Lowest energy at 8 flux quanta per cell in a square lattice with plane group p4gm

A spinless charge in the infinite plane has H = (−i∇ − A)² + V, with

V = −0.4 C₁ + 0.6 C₂
C₁ = cos 2x + cos 2y
C₂ = sin 3x sin 2y − sin 2x sin 3y

Lengths are in units of a/2π and energies of (2πħ/a)²/2m, for a square of side a. Reciprocal vectors G = (h, j) have integer entries, and |G|² = h² + j². The field B = curl A is uniform, and B times the cell's area is 2π × 8. Bound the bottom E₀ of the spectrum.

Bounds are rounded outwards (lower ones down, upper ones up) unless marked ≈, and the factors exp(−X/2) and √(1 − exp(−X)) below are rounded up. Percentages come from the printed numbers.

The cell's area is 4π², so B ≈ 1.2732395, and without V the Landau levels are (2n + 1)B. Term by term V ≥ −(0.4×2 + 0.6×2) = −2, and subdividing the cell proves V ≥ v = −1.45. Hence E₀ ≥ B + v ≥ −0.177. By the diamagnetic inequality, E₀ is also at least its value with no field, which plane waves put above −0.054. To mix the two, let K = (−i∇ − A)² ≥ B and write H = 0.8K + (0.2K + V). The bracket is at least the bottom of −0.2∇² + V, which plane waves put above −0.266. So E₀ ≥ 0.8B − 0.266 ≥ 0.752, better than either.

Let P project on the lowest Landau level. It turns a wave exp(iG·r) into exp(−X/2) times a unitary, with X = |G|²/2B. These are the waves of V and V²:

wave | G² | sum of coefficients' sizes ≤ | X | exp(−X/2) ≤
C₁ | 4 | 2 | 1.571 | 0.456
C₂ | 13 | 2 | 5.11 | 0.078
C₃ = cos x cos y | 2 | 1 | 0.785 | 0.676
C₄ = sin 2x sin y − sin x sin 2y | 5 | 2 | 1.963 | 0.375
C₅ = cos 2x cos 2y | 8 | 1 | 3.142 | 0.208
C₆ = cos 4x + cos 4y | 16 | 2 | 6.28 | 0.044
C₇ = sin 4x sin 3y − sin 3x sin 4y | 25 | 2 | 9.82 | 0.008
C₈ = cos 5x cos y + cos x cos 5y | 26 | 2 | 10.2 | 0.007
C₉ = sin 5x sin 2y − sin 2x sin 5y | 29 | 2 | 11.4 | 0.004
C₁₀ = cos 6x + cos 6y | 36 | 2 | 14.1 | 0.001
C₁₁ = cos 5x cos 5y | 50 | 1 | 19.6 | 0.001
C₁₂ = cos 6x cos 4y + cos 4x cos 6y | 52 | 2 | 20.4 | 0.001

So ‖PVP‖ ≤ 0.8×0.456 + 1.2×0.078 = 0.4584. Each wave leaks out of the level with amplitude √(1 − exp(−X)), so the squared coupling to higher levels is at most (0.8×0.891 + 1.2×0.997)² ≤ 3.646. It's also at most ‖PV²P‖, and
V² = 0.34 − 0.18 C₃ + 0.24 C₄ + 0.32 C₅ − 0.01 C₆ + 0.24 C₇ + 0.18 C₈ − 0.24 C₉ − 0.09 C₁₀ − 0.18 C₁₁ + 0.09 C₁₂
makes that at most 0.34 + 0.18×0.676 + 0.48×0.375 + 0.32×0.208 + 0.02×0.044 + 0.48×0.008 + 0.36×0.007 + 0.48×0.004 + 0.18×0.001 + 0.18×0.001 + 0.18×0.001 ≤ 0.718. The two blocks of H are at least B − 0.4584 ≥ 0.8148 and 3B + v ≥ 2.3697. The 2×2 matrix with that diagonal and squared coupling 0.718 gives E₀ ≥ 0.442, which is no improvement. From above, the level's Gaussian state damps each wave by exp(−X). Centred at (0, 0)π, where C₁ ≈ 2.00 and C₂ ≈ 0, it gives E₀ ≤ 1.107.

The unitaries for (1, 0) and (0, 1) commute up to exp(±2πi × 1/8), so they reduce to 8×8 clock and shift matrices, times phases exp(iθ₁) and exp(iθ₂). Now let P keep N levels. At each θ, Ritz's method gives an upper bound. Any E < (2N + 1)B + v is a lower one if no eigenvalue falls below it on subtracting [PV²P − (PVP)²]/[(2N + 1)B + v − E] (Schur). The best state's energy is stationary in θ, so a grid of half-spacing δ misses it by at most ½Σ|V(G)|(|h| + |j|)²δ² ≈ 16.6δ², an allowance that the lower bounds include.

N | (2N + 1)B + v | E₀ ≥ | E₀ ≤ | width/(B − E₀) | allowance for θ | time
1 | 2.37 | 0.813 | 1.012 | 67% | 0.00088 | 2.1 s
2 | 4.92 | 0.936 | 1.008 | 24% | 0.00088 | 1.0 s
4 | 10.01 | 0.968 | 0.985 | 5.7% | 9.8×10⁻⁵ | 2.5 s
8 | 20.20 | 0.97527 | 0.97602 | 0.25% | 1.1×10⁻⁵ | 14 s
14 | 35.47 | 0.975427 | 0.975445 | 0.0060% | 1.1×10⁻⁵ | 28 s

So 0.975427 ≤ E₀ ≤ 0.975445, and the lattice lowers the energy by between 0.297794 and 0.297813. The lowest level's upper bound alone finds 88% of the proved 0.297794. At other fields:

flux quanta | B | E₀ | B − E₀
0 | 0 | [−0.054, −0.053] | [0.053, 0.054]
4 | 0.6366 | [0.431, 0.433] | [0.203, 0.206]
8 | 1.2732395 | [0.975427, 0.975445] | [0.297794, 0.297813]
16 | 2.5465 | [2.078, 2.079] | [0.467, 0.469]